Ground-state phase diagram of the hard-core lattice gas on the layered tetragonal lattice

The infinite layered tetragonal lattice consists of the integer points (x, y, z), with metric R² = 2x² + 2y² + 3z². Each site has an occupation n = 0 or 1, and H = Σ V nᵢnⱼ − Σ μ nᵢ, counting each pair once, with couplings labelled by symmetry class. No two particles may form a pair of class 1 or 2.

class | R² | example | pairs per site
1 | 2 | (0,0,0) to (1,0,0) | 2
2 | 3 | (0,0,0) to (0,0,1) | 1
3 | 4 | (0,0,0) to (1,1,0) | 2
4 | 5 | (0,0,0) to (1,0,1) | 4
5 | 7 | (0,0,0) to (1,1,1) | 4

Bound the ground-state energy per site, E₀, for all real V₃, V₄, V₅ and μ.

With spatial averages θ = ⟨n⟩ and P = ⟨nᵢnⱼ⟩, the energy per site is E = −μθ + 2V₃P₃ + 4V₄P₄ + 4V₅P₅. An inequality that holds in every state of a small cluster can be averaged over all the cluster's symmetry images. That makes it a linear constraint on these moments in any configuration, periodic or not. Below, a, b, c, … are the values on a cluster's sites, in order, and brackets give the classes of their pairs.

On the right triangle a (0,0,0), b (1,1,0), c (0,0,1) [ac excluded; ab in class 3; bc in 5], the integer N = a−b+c has ⟨N⟩ = θ and ⟨N²⟩ = 3θ − 2P₃ − 2P₅, so N(N−1) ≥ 0 gives L₁ = θ − P₃ − P₅ ≥ 0.
On the tetrahedron a (0,0,0), b (1,0,0), c (0,1,0), d (1,1,1) [ab, ac excluded; bc in 3; bd, cd in 4; ad in 5], N = a+b+c−d has ⟨N⟩ = 2θ and ⟨N²⟩ = 4θ + 2P₃ − 4P₄ − 2P₅, so N(N−1) ≥ 0 gives L₂ = θ + P₃ − 2P₄ − P₅ ≥ 0.
On the rectangle a (0,0,0), b (1,0,0), c (0,0,1), d (1,0,1) [ab, ac, bd, cd excluded; ad, bc in 4], N = a+b+c+d has ⟨N⟩ = 4θ and ⟨N²⟩ = 4θ + 4P₄, so (N−1)(N−2) ≥ 0 gives L₃ = 1 − 4θ + 2P₄ ≥ 0.
On the square a (0,0,0), b (1,0,0), c (0,1,0), d (1,1,0) [ab, ac, bd, cd excluded; ad, bc in 3], N = a+b+c+d has ⟨N⟩ = 4θ and ⟨N²⟩ = 4θ + 4P₃, so (N−1)(N−2) ≥ 0 gives L₄ = 1 − 4θ + 2P₃ ≥ 0.
On a (0,0,0), b (1,0,0), c (0,1,0), d (1,1,0), e (0,0,1), f (1,0,1), g (0,1,1), k (1,1,1) [ab, ac, ae, bd, bf, cd, cg, dk, ef, eg, fk, gk excluded; ad, bc, ek, fg in 3; af, ag, be, bk, ce, ck, df, dg in 4; ak, bg, cf, de in 5], N = a+b+c+d+e+f+g+k has ⟨N⟩ = 8θ and ⟨N²⟩ = 8θ + 8P₃ + 16P₄ + 8P₅, so (N−1)(N−2) ≥ 0 gives L₅ = 1 − 8θ + 4P₃ + 8P₄ + 4P₅ ≥ 0.
On the sites of L₅, N = a+b+c+d+e+f+g+k has ⟨N⟩ = 8θ and ⟨N²⟩ = 8θ + 8P₃ + 16P₄ + 8P₅, so (N−2)(N−3) ≥ 0 gives L₆ = 3 − 16θ + 4P₃ + 8P₄ + 4P₅ ≥ 0.

These, with the obvious P₃ ≥ 0, P₄ ≥ 0 and P₅ ≥ 0, enclose a polytope with 7 vertices. As E is linear, its least value at a vertex bounds E₀ from below.

vertex | k with Lₖ = 0 | θ | P₃ | P₄ | P₅ | E
I | 1, 2 | 0 | 0 | 0 | 0 | 0
II | 1, 2, 3, 4 | 1/2 | 1/2 | 1/2 | 0 | (2V₃ + 4V₄ − μ)/2
III | 1, 3, 5, 6 | 1/4 | 1/4 | 0 | 0 | (2V₃ − μ)/4
IV | 2, 4, 5, 6 | 1/4 | 0 | 1/8 | 0 | (2V₄ − μ)/4
V | 1, 2, 3, 4, 5, 6 | 1/4 | 0 | 0 | 1/4 | (4V₅ − μ)/4
VI | 3, 4, 6 | 3/8 | 1/4 | 1/4 | 0 | (4V₃ + 8V₄ − 3μ)/8
VII | 5 | 1/8 | 0 | 0 | 0 | −μ/8

Periodic structures realize these:
I: the empty lattice.
II: particles only where x + y + z ≡ 0 mod 2 (2-site cell, space group I4/mmm).
III: particles only where 2x + 2y + z ≡ 0 mod 4 (4-site cell, space group I4/mmm).
IV: particles only at (0,0,0), with periods (1,0,1), (1,0,−1), (0,2,0) (4-site cell, space group Cmmm).
V: particles only at (0,0,0), with periods (1,1,1), (1,−1,1), (−1,1,1) (4-site cell, space group I4/mmm).
VI: particles only at (0,0,0), (0,1,1), (0,0,2), with periods (2,0,0), (0,2,0), (1,1,2) (8-site cell, space group I4/mmm).
VII: particles only at (0,0,0), with periods (2,0,0), (0,2,0), (1,1,2) (8-site cell, space group I4/mmm).

As all 7 are realized, the bound is always exact. A realized vertex is a ground state wherever no adjacent vertex (in brackets) is lower, for example:
V: μ ≥ 4V₅ (I), 4V₃ + 8V₄ ≥ 4V₅ + μ (II), V₃ ≥ 2V₅ (III), V₄ ≥ 2V₅ (IV), 4V₃ + 8V₄ ≥ 8V₅ + μ (VI), μ ≥ 8V₅ (VII).
VI: 4V₃ + 8V₄ ≥ μ (II), μ ≥ 8V₄ (III), μ ≥ 4V₃ + 4V₄ (IV), 8V₅ + μ ≥ 4V₃ + 8V₄ (V).
VII: μ ≥ 0 (I), 4V₃ ≥ μ (III), 4V₄ ≥ μ (IV), 8V₅ ≥ μ (V).

The last table starts from the box in which each moment has its own range, and admits the Lₖ by cluster size. It counts the region's vertices and those that a structure realizes. The searches whose results were kept took 0.07 s, with candidate clusters and inequalities already listed.

inequalities | vertices | realized | relative volume
none | 16 | 1 | 2460
up to 3 sites | 8 | 1 | 410
up to 4 sites | 6 | 5 | 1.20
up to 8 sites | 7 | 7 | 1.00